A ladder of bounds on the lowest ¹A′, ³A′ and ³A″ levels of He₂H³⁺ (triangle with sides R and 3R/2 at 120°, R = 1.25 bohr)

Two electrons move in the continuum around fixed nuclei: He(1) is a distance R from He(2) and H is 3R/2 from it, at an angle of 120°, where R = 1.25. In atomic units Ĥ = h₁ + h₂ + 1/r₁₂, with h = −∇²/2 − 2/r_He(1) − 2/r_He(2) − 1/r_H. Energies omit the nuclear repulsion, 4/1.25 + 2/1.875 + 2/2.724 ≈ 5.001. The point group is Cs, with He(1) at (0.99, 0, 0), He(2) at (−0.19, −0.41, 0) and H at (−1.61, 0.82, 0). In each of the sectors ¹A′ (totally symmetric), ³A′ and ³A″ (transforming like z), the levels are E₀ ≤ E₁ ≤ …, with each multiplet counted once. Enclose E₀.

Bounds are rounded outwards (lower ones and ρ down, upper ones up). Percentage gaps come from the printed numbers.

The simplest bound unites the centres. With the hydrogen-like g_A = −∇²/2 − 5/r_A, h = (2/5)g_He(1) + (2/5)g_He(2) + (1/5)g_H, so dropping the repulsion and filling each g's shells gives at least −25 for singlets (1s²) and −15.625 for triplets (1s 2s). The states of h below −0.617 are counted by the eigenvalues above 1 of its Birman–Schwinger kernel. Expanding that in 1950 Sturmians, with a bound on the rest, shows that eigenvalue number 30 is at most 0.974, so there are only 29: 19×a′ + 10×a″. Gaussian orbitals |i⟩ approximate those, and 6×a′ + 2×a″ more allow for correlation. Bounds on their residuals prove h ≥ Σ eᵢ|i⟩⟨i| − 0.617(1 − P), where P projects on all 37. These are the main ones used below, with their radius about the centre of charge, their mean inverse distance from each kind of centre (which shows where they sit) and their e:

orbital | √⟨r²⟩ | ⟨1/r_He(1)⟩ | ⟨1/r_He(2)⟩ | ⟨1/r_H⟩ | e
1a′ | 0.949 | 1.42 | 1.61 | 0.47 | −4.435
2a′ | 1.21 | 1.54 | 1.35 | 0.47 | −3.234
3a′ | 1.73 | 0.55 | 0.75 | 0.95 | −2.264
1a″ | 1.67 | 0.69 | 0.74 | 0.43 | −2.040
4a′ | 2.1 | 0.60 | 0.69 | 0.59 | −1.846
5a′ | 2.4 | 0.63 | 0.49 | 0.52 | −1.551
2a″ | 2.5 | 0.50 | 0.48 | 0.46 | −1.315
3a″ | 2.7 | 0.43 | 0.46 | 0.37 | −1.190
4a″ | 3.5 | 0.37 | 0.40 | 0.29 | −1.050

¹A′ has 25·26/2 (a′⊗a′) + 12·13/2 (a″⊗a″) = 403 configurations. ³A′ has 25·24/2 (a′⊗a′) + 12·11/2 (a″⊗a″) = 366 configurations. ³A″ has 25·12 (a′⊗a″) = 300 configurations. Without repulsion a configuration has its bare energy, the sum of its e. A state with an electron outside P is only known to lie above −4.435 − 0.617 = −5.052, a ceiling on every bound from these orbitals. Bazley's projection restores part of the repulsion: by Cauchy–Schwarz, 1/r₁₂ is at least the operator that is (Q r₁₂ Q)⁻¹ on a set Q of configurations and 0 elsewhere, so that replacement lowers every level.

Alone in Q, a configuration is lifted by 1/⟨r₁₂⟩, which is less than its true ⟨1/r₁₂⟩, while the others stay at their bare energies. The lowest few are:

sector | configuration | bare | ⟨r₁₂⟩ | bare + 1/⟨r₁₂⟩ | ⟨1/r₁₂⟩
¹A′ | (1a′)² | −4.435 − 4.435 = −8.870 | 1.120 | −7.98 | 1.18
¹A′ | 1a′ 2a′ | −4.435 − 3.234 = −7.669 | 1.016 | −6.68 | 1.35
¹A′ | 1a′ 3a′ | −4.435 − 2.264 = −6.699 | 1.898 | −6.17 | 0.697
¹A′ | (2a′)² | −3.234 − 3.234 = −6.468 | 1.437 | −5.77 | 1.01
³A′ | 1a′ 2a′ | −4.435 − 3.234 = −7.669 | 1.590 | −7.04 | 0.717
³A′ | 1a′ 3a′ | −4.435 − 2.264 = −6.699 | 2.039 | −6.21 | 0.573
³A′ | 1a′ 4a′ | −4.435 − 1.846 = −6.281 | 2.120 | −5.81 | 0.560
³A′ | 1a′ 5a′ | −4.435 − 1.551 = −5.986 | 2.392 | −5.57 | 0.487
³A″ | 1a′ 1a″ | −4.435 − 2.040 = −6.475 | 1.830 | −5.93 | 0.640
³A″ | 1a′ 2a″ | −4.435 − 1.315 = −5.750 | 2.503 | −5.35 | 0.472
³A″ | 1a′ 3a″ | −4.435 − 1.190 = −5.625 | 2.674 | −5.25 | 0.438
³A″ | 1a′ 4a″ | −4.435 − 1.050 = −5.485 | 3.363 | −5.19 | 0.368

With Q made of all configurations of the lowest orbitals (18 s in all), each sector's first two levels are bounded as follows:

orbitals | size of Q in ¹A′ | E₀ ≥ | E₁ ≥ | size of Q in ³A′ | E₀ ≥ | E₁ ≥ | size of Q in ³A″ | E₀ ≥ | E₁ ≥
1 | 1 | −7.978 | −7.669 | 0 | −7.669 | −6.699 | 0 | −6.475 | −5.750
2 | 3 | −7.946 | −6.699 | 1 | −7.041 | −6.699 | 0 | −6.475 | −5.750
3 | 6 | −7.938 | −6.684 | 3 | −7.038 | −6.281 | 0 | −6.475 | −5.750
4 | 7 | −7.934 | −6.684 | 3 | −7.038 | −6.281 | 3 | −5.928 | −5.750
6 | 16 | −7.915 | −6.670 | 10 | −7.027 | −6.198 | 5 | −5.922 | −5.750
9 | 31 | −7.911 | −6.650 | 22 | −7.019 | −6.196 | 14 | −5.917 | −5.625
13 | 55 | −7.908 | −6.648 | 42 | −7.018 | −6.186 | 36 | −5.904 | −5.347
29 | 245 | −7.899 | −6.636 | 216 | −7.012 | −6.181 | 190 | −5.899 | −5.337
33 | 331 | −7.871 | −6.609 | 298 | −6.996 | −6.176 | 230 | −5.896 | −5.336
37 | 403 | −7.847 | −6.561 | 366 | −6.984 | −6.169 | 300 | −5.882 | −5.328

For a normalized ψ of K symmetrized correlated Gaussians, λ = ⟨Ĥ⟩ is an upper bound and r = (Ĥ − λ)ψ is the residual. If λ < ρ ≤ E₁, then (Ĥ − E₀)(Ĥ − ρ) ≥ 0, which gives Temple's E₀ ≥ λ − ‖r‖²/(ρ − λ). Even with half its kinetic energy, h is certified to stay above −6.7. So with T the electrons' kinetic energy and any s > 0, Ĥ + c ≥ (T + s)/2 for c = 13.4 + s/2. Dividing the product by Ĥ + c discounts the residual's short wavelengths, and gives the weighted bound E₀ ≥ λ − μ(ρ + c)/(ρ − λ) for a certified μ ≥ 2⟨r|(T + s)⁻¹|r⟩. Both norms are rounded up far enough to cover the rounding of λ.

¹A′ has ρ = −6.561, s = 2 and c = 14.4:

K | λ | ‖r‖² | μ | Temple's bound | weighted bound | seconds
4 | −7.681 | 8.43 | 0.224 | −15.21 | −9.249 | 0.1
8 | −7.752 | 4.68 | 0.0788 | −11.69 | −8.271 | 0.2
16 | −7.782 | 3.27 | 0.0194 | −10.47 | −7.907 | 0.4
32 | −7.7893 | 2.06 | 0.00412 | −9.47 | −7.8156 | 0.9
64 | −7.79074 | 0.854 | 0.000500 | −8.486 | −7.79393 | 2.4
128 | −7.790917 | 0.306 | 5.30×10⁻⁵ | −8.040 | −7.791255 | 6.6
256 | −7.7909340 | 0.101 | 6.41×10⁻⁶ | −7.8731 | −7.7909749 | 26

In the last row ρ − λ = 1.2299340, so the weighted bound subtracts 6.41×10⁻⁶·7.839/1.2299340 ≤ 0.0000409.

³A′ has ρ = −6.169, s = 2 and c = 14.4:

K | λ | ‖r‖² | μ | Temple's bound | weighted bound | seconds
4 | −6.840 | 8.71 | 0.209 | −19.9 | −9.404 | 0.09
8 | −6.923 | 6.73 | 0.0775 | −15.85 | −7.770 | 0.2
16 | −6.955 | 3.87 | 0.0209 | −11.88 | −7.174 | 0.4
32 | −6.9633 | 2.06 | 0.00382 | −9.56 | −7.0029 | 1
64 | −6.96476 | 0.797 | 0.000598 | −7.97 | −6.97095 | 2.3
128 | −6.964965 | 0.357 | 6.60×10⁻⁵ | −7.414 | −6.965648 | 7.2
256 | −6.9649862 | 0.123 | 9.31×10⁻⁶ | −7.120 | −6.9650825 | 26

In the last row ρ − λ = 0.7959862, so the weighted bound subtracts 9.31×10⁻⁶·8.231/0.7959862 ≤ 0.0000963.

³A″ has ρ = −5.328, s = 5 and c = 15.9:

K | λ | ‖r‖² | μ | Temple's bound | weighted bound | seconds
4 | −5.786 | 4.56 | 0.108 | −15.75 | −8.279 | 0.1
8 | −5.843 | 3.28 | 0.0344 | −12.22 | −6.550 | 0.3
16 | −5.861 | 1.98 | 0.00991 | −9.58 | −6.058 | 0.5
32 | −5.8660 | 1.08 | 0.00240 | −7.88 | −5.9132 | 1.2
64 | −5.8671 | 0.561 | 0.000521 | −6.91 | −5.8774 | 3.0
128 | −5.86733 | 0.241 | 9.89×10⁻⁵ | −6.315 | −5.86927 | 11
256 | −5.867366 | 0.133 | 2.59×10⁻⁵ | −6.114 | −5.867874 | 36

In the last row ρ − λ = 0.539366, so the weighted bound subtracts 2.59×10⁻⁵·10.572/0.539366 ≤ 0.000508.

Here are the lower bounds together. In brackets is each one's gap to the best upper bound, relative to the ionization energy (the ion's ground energy, from a separate trial function, less this level's upper bound: −4.431 + 7.790 = 3.359 for ¹A′, −4.431 + 6.964 = 2.533 for ³A′, −4.431 + 5.867 = 1.436 for ³A″).

method | ¹A′ | ³A′ | ³A″
united centres | −25 (512%) | −15.625 (342%) | −15.625 (680%)
bare | −8.870 (32%) | −7.669 (28%) | −6.475 (42%)
Bazley, one configuration | −7.978 (5.6%) | −7.041 (3.0%) | −5.929 (4.3%)
Bazley, 37 orbitals | −7.847 (1.7%) | −6.984 (0.75%) | −5.882 (1.0%)
Temple | −7.8731 (2.4%) | −7.120 (6.1%) | −6.114 (17%)
weighted | −7.7909749 (0.0012%) | −6.9650825 (0.0038%) | −5.867874 (0.035%)
E₀ ∈ | [−7.7909749, −7.7909340] | [−6.9650825, −6.9649862] | [−5.867874, −5.867366]

³A′ − ¹A′ is in [0.8258515, 0.8259887], and the first row whose bound on ³A′ proves that order is "bare". ³A″ − ¹A′ is in [1.9230600, 1.9236089], and the first row whose bound on ³A″ proves that order is "bare". Adding at least 5.000 for the centres puts ¹A′ above −2.791, at least 1.209 above separated ground-state He⁺ + He⁺ + H⁺ (−2 − 2 = −4). Adding at least 5.000 for the centres puts ³A′ above −1.966, at least 2.034 above separated ground-state He⁺ + He⁺ + H⁺. The lowest triplet is ³A′, as the same methods give ³A″ ≥ −5.867874. The last trial functions have these means, which are not bounds (Σ runs over the electrons, and equivalent centres are averaged):

state | kinetic energy | r₁₂ | 1/r₁₂ | Σ1/r_He(1) | Σ1/r_He(2) | Σ1/r_H
¹A′ | 3.759 | 1.30 | 0.975 | 2.778 | 3.017 | 0.934
³A′ | 4.755 | 1.69 | 0.673 | 2.868 | 2.850 | 0.957
³A″ | 2.988 | 2.06 | 0.567 | 2.031 | 2.235 | 0.889